The band edge of a layered potential

A particle on the line has H = −d²/dx² + V (ħ²/2m = 1). V is periodic, and each period has layers of widths w = (1/2, 1/2, 1/4, 1/2) and heights h = (0, 2, 0, 16). Enclose the bottom E₀ of the spectrum.

Bounds are rounded outwards (lower ones down, upper ones up), the free gap is rounded down, and the rank-one test's sum is rounded up. Percentages come from the rounded numbers as printed.

The bottom belongs to a periodic function, and H ≥ V + W′ − W² for any W. The mean of V is μ = (1 + 8)/(7/4) = 36/7, an upper bound. With W′ = μ − V, W passes the interfaces at 0, 18/7, 29/7, 38/7, 0 plus a constant, so centring it gives E₀ ≥ 36/7 − (19/7)² = −109/49 > −2.225, no better than min V.

On one period −d²/dx² ≥ Δ(1 − |1⟩⟨1|), with Δ ≤ 4π²/(Σw)², the free gap, and |1⟩ the normalized constant. By Cauchy–Schwarz, H ≥ E if E < Δ and Σw/(h + Δ − E) ≤ Σw/Δ. Here 64π²/49 > 25/2 = Δ, and E = 8/3 passes the rank-one test: 3/59 + 3/71 + 3/118 + 3/155 ≤ 0.1379 ≤ 7/50. So E₀ ≥ 8/3 > 2.666.

For an upper bound let g be periodic with mean zero and g″ = V − μ, so that ∫Vg = −∫g′². At depth t in each layer, the first-order correction is
  g = −33/112 + 39t/14 − 18t²/7: ∫g′² = 549/392, ∫g² = 5289/125440
  g = 51/112 + 3t/14 − 11t²/7: ∫g′² = 313/1176, ∫g² = 9441/125440
  g = 19/112 − 19t/14 − 18t²/7: ∫g′² = 811/784, ∫g² = 641/107520
  g = −37/112 − 37t/14 + 38t²/7: ∫g′² = 1447/1176, ∫g² = 18849/125440
In all ∫g′² = 1321/336, ∫g² = 29423/107520 and ∫(V − μ)g² = 17991/15680. So 1 + (2/3)g gives E₀ ≤ 36/7 + (−1321/378 + 1999/3920)/(7/4 + 29423/241920) < 3.549.

So 2.666 ≤ E₀ ≤ 3.549, a gap of 55% of the depth below V's mean (1.61). Numerically (uncertified) E₀ ≈ 3.5357. On the same scale the lower bounds −2.225 and 2.666 miss it by 358% and 54%, and the upper bounds 5.143 and 3.549 by 100% and 0.83%.